An electron in a layer with image forces and a magnetic field: local-energy bounds

In effective atomic units, H = −½ d²/dz² − 0.25/z + 0.03125z² acts in the 1D continuum region 0 < z < 3, with ψ = 0 on both walls. The 1/z term is the attraction to an image charge. A magnetic field B = 0.25 lies in the plane of the walls, and the momentum along them centres its parabola at z = 0. Bound E, the lowest level, from both sides.

Bounds, including intermediate ones, are rounded outwards (lower ones down, upper ones up). Gaps and shortfalls come from the printed numbers.

The term 0.03125z² is at least 0. Removing the wall at z = 3 lowers every level, to the Coulomb level n = 1, so E ≥ −0.25²/(2·1²) = −0.03125. A share 0.24 of the kinetic energy holds −0.25/z above its level n = 1, −0.03125/0.24. The other 0.76 sees the empty cavity, whose lowest level exceeds 0.5483, so E ≥ 0.76·0.5483 − 0.03125/0.24 ≥ 0.2864. The tangent 0.25/z ≤ (3/32)/z² + 1/6 turns the empty cavity's Bessel order 1/2 into 1/4. That function's first positive zero exceeds 2.78, so E ≥ 2.78²/18 − 1/6 ≥ 0.2626.

Put z = 3x and write ψ = f(x). On 0 < x < 1,
  Hf = [−16x f″ − (24 − 81x³)f]/(288x).
The boundary conditions are f(0) = 0 and f(1) = 0. If f > 0 inside, E lies between the extremes of the local energy e = Hf/f (Barta). For e to stay finite, f needs f″(0) = −(3/2)f′(0) and f″(1) = 0.

Degree 4 allows:
  f = x(1 − x)(4 + x − 2x²) = 4x − 3x² − 3x³ + 2x⁴,
  f′ = 4 − 6x − 9x² + 8x³,
  f″ = −6 − 18x + 24x²,
  288x·Hf = 360x² − 312x³ + 276x⁴ − 243x⁵ − 243x⁶ + 162x⁷,
  e = (120 + 16x + 108x² + 27x³ − 54x⁴)/(384 + 96x − 192x²).
Expand both polynomials in x^j(1 − x)^(4 − j):
j | numerator | denominator | ratio
0 | 120 | 384 | 0.313
1 | 496 | 1632 | 0.304
2 | 876 | 2400 | 0.365
3 | 771 | 1440 | 0.535
4 | 217 | 288 | 0.753
The denominators are positive, so f has no other zero and e is a weighted mean of the ratios. Rows 1 and 4, rounded outwards, prove 0.303 ≤ E ≤ 0.754.

Degree 7 does better:
  f = x(1 − x)(76 + 19x − 60x² − 19x³ + 44x⁴ − 13x⁵) = 76x − 57x² − 79x³ + 41x⁴ + 63x⁵ − 57x⁶ + 13x⁷,
  f′ = 76 − 114x − 237x² + 164x³ + 315x⁴ − 342x⁵ + 91x⁶,
  f″ = −114 − 474x + 492x² + 1260x³ − 1710x⁴ + 546x⁵,
  288x·Hf = 8952x² − 5976x³ − 14988x⁴ + 21231x⁵ − 13767x⁶ + 3009x⁷ + 5103x⁸ − 4617x⁹ + 1053x¹⁰,
  e = (2984 + 992x − 4004x² + 3073x³ − 1516x⁴ − 513x⁵ + 1188x⁶ − 351x⁷)/(7296 + 1824x − 5760x² − 1824x³ + 4224x⁴ − 1248x⁵).
Expand both polynomials in x^j(1 − x)^(7 − j):
j | numerator | denominator | ratio
0 | 2984 | 7296 | 0.40899
1 | 21880 | 52896 | 0.41364
2 | 64612 | 158400 | 0.40790
3 | 102373 | 252096 | 0.40609
4 | 95016 | 231168 | 0.41103
5 | 50881 | 123456 | 0.41214
6 | 14726 | 36096 | 0.40797
7 | 1853 | 4512 | 0.41068
Rows 3 and 1, rounded outwards, prove 0.40608 ≤ E ≤ 0.41365. Subdivision sharpens that to 0.40899 ≤ E ≤ 0.41069, with e least at x = 0.

The next level is Δ ≈ 1.61 higher. Polynomials fitted to flatten e about a numerical solution's energy, checked exactly, give:
degree | lower | upper | gap/Δ | seconds
6 | 0.395 | 0.427 | 0.020 | 0.007
8 | 0.4090 | 0.4101 | 6.8e-4 | 0.01
10 | 0.409529 | 0.409552 | 1.4e-5 | 0.02
12 | 0.40954050 | 0.40954088 | 2.4e-7 | 0.02

At E ≈ 0.40954 the eigenfunction's series begins x − 0.75x² − 1.04x³ + 0.591x⁴ + 0.593x⁵, and f/76 begins x − 0.75x² − 1.04x³ + 0.539x⁴ + 0.829x⁵. The printed f of degree 7 has ⟨z⟩ ≈ 1.397, against 1.397 for the eigenfunction (both uncertified). Its bounds are 0.0011 Δ apart, while its mean energy is only 2.3e-8 Δ above E (from unrounded values). The comparison bounds fall short of the best upper bound by 0.27 Δ (free atom), 0.076 Δ (shared kinetic energy) and 0.091 Δ (inverse-square tangent).

The lowest level of H + gz is concave in g, with slope ⟨z⟩. Local-energy bounds put it above 0.423491 at g = 0.01, above 0.395553 at g = −0.01 and below 0.409541 at g = 0. The two chords give 1.3950 ≤ ⟨z⟩ ≤ 1.3988.